How low can the lattice energy of rigid-ion Si₂N₂O be, over all crystal structures?

Ions are modelled as classical hard spheres with central point charges: Si⁴⁺ of radius 0.35 Å, N³⁻ of radius 1.45 Å and O²⁻ of radius 1.4 Å. Two ions that don't overlap have the energy Z_i Z_j/r, with r in Å, so the unit is e²/(4πε₀ Å), about 14.4 eV. The radii only define a model, which needn't reproduce a real compound. Bound E₀, the infimum of the Ewald energy per formula unit over all periodic arrangements with the composition Si₂N₂O, at any density and with any cell.

Bounds are rounded outwards (lower ones down, upper ones up). Gaps come from the printed bounds.

Onsager spreads each charge over its ion's surface. By Newton's theorem no pair energy changes, and the total with the self-energies Z²/(2R) is a nonnegative field energy. So E₀ ≥ −(32/0.35 + 18/1.45 + 4/1.4)/2 ≈ −(91.4286 + 12.4138 + 2.8571)/2 ≥ −53.4. Shells of like sign may overlap, since that only lowers their repulsion. So the cations' shells can grow by δ if the anions' shrink by δ. The best δ solves 32/(0.35 + δ)² = 18/(1.45 − δ)² + 4/(1.4 − δ)², and δ = 0.63 gives E₀ ≥ −(32/0.98 + 18/0.82 + 4/0.77)/2 ≈ −(32.6531 + 21.9512 + 5.1948)/2 ≥ −29.90.

The contact distances are Si–Si 0.7, Si–N 1.8, Si–O 1.75, N–N 2.9, N–O 2.85, O–O 2.8, and the radius ratios are 0.24 and 0.25. Each structure type (or its antitype) below has its free parameters tuned within a range and is shrunk until ions touch. Only the nearest shells are listed.
type | N around Si | O around Si | touching, to 0.5% | volume (Å³) | E, at most
La₂O₂S (c/a = 2) | 3 at 1.90, 1 at 2.50 | 3 at 2.64, 3 at 4.19 | N–N, N–O | 59.5 | −21.71
The first is P-3m1 with a = 3.251 and c/a = 2, Si at (1/3, 2/3, 0.286), N at (1/3, 2/3, 0.67), O at (0, 0, 0).
The La₂O₂S type lies 8.19 above the better smearing bound. No shells overlap in it, so all of that is field energy.

More generally, replace each pair energy by a smooth h_ij(r) that is no larger beyond contact. If the matrix of Fourier transforms ĥ_ij(k) is positive semidefinite, the sum of h over all pairs and self-pairs is a sum of squares over k, so E₀ ≥ −[2h_SiSi(0) + 2h_NN(0) + h_OO(0)]/2. A semidefinite program takes h_ij as a Gaussian-smoothed pair energy plus a polynomial in r² times a Gaussian, and interval arithmetic verifies it. Its dual is the relaxed optimum, a set of neighbour shells (uncertified, and counted only above 0.02 neighbours) that no crystal need have. Gaps are relative to the best lattice energy found.
method | N touching Si | O touching Si | h_SiSi(0), h_NN(0), h_OO(0) | lower bound | gap | seconds (per Gaussian width)
ionic radii | – | – | 45.714, 6.207, 2.857 | −53.4 | 146% | –
shifted radii | – | – | 16.3265, 10.9756, 5.1948 | −29.90 | 38% | –
degree 3 | 3.81 | 1.33 | 12.034, 10.564, 5.012 | −25.11 | 16% | 0.5
degree 7 | 3.43 | 1.18 | 11.584, 10.358, 4.885 | −24.39 | 12% | 1.6
degree 15 | 3.39 | 1.17 | 11.589, 10.311, 4.864 | −24.34 | 12% | 2.6
degree 23 | 3.39 | 1.17 | 11.589, 10.310, 4.864 | −24.34 | 12% | 4.4
So −24.34 ≤ E₀ ≤ −21.71.

nearest shells | relaxed optimum | La₂O₂S type
Si around Si | 10.1 at 3.18, 3.76 at 3.86 | 6 at 3.25, 3 at 3.36
N around Si | 3.39 at 1.80, 12.9 at 3.66 | 3 at 1.90, 1 at 2.50
O around Si | 1.17 at 1.75, 4.56 at 3.61 | 3 at 2.64, 3 at 4.19
N around N | 9.55 at 2.90, 11.2 at 4.45 | 3 at 2.90, 6 at 3.25
O around N | 4.47 at 2.85, 1.68 at 4.40 | 3 at 2.85, 3 at 4.32
O around O | 7.4 at 4.34, 12.8 at 6.56 | 6 at 3.25, 6 at 5.63
Without the hard cores between like charges, the bound falls to −26.70, and the optimum has N–N pairs at 2.16 and N–O pairs at 2.10.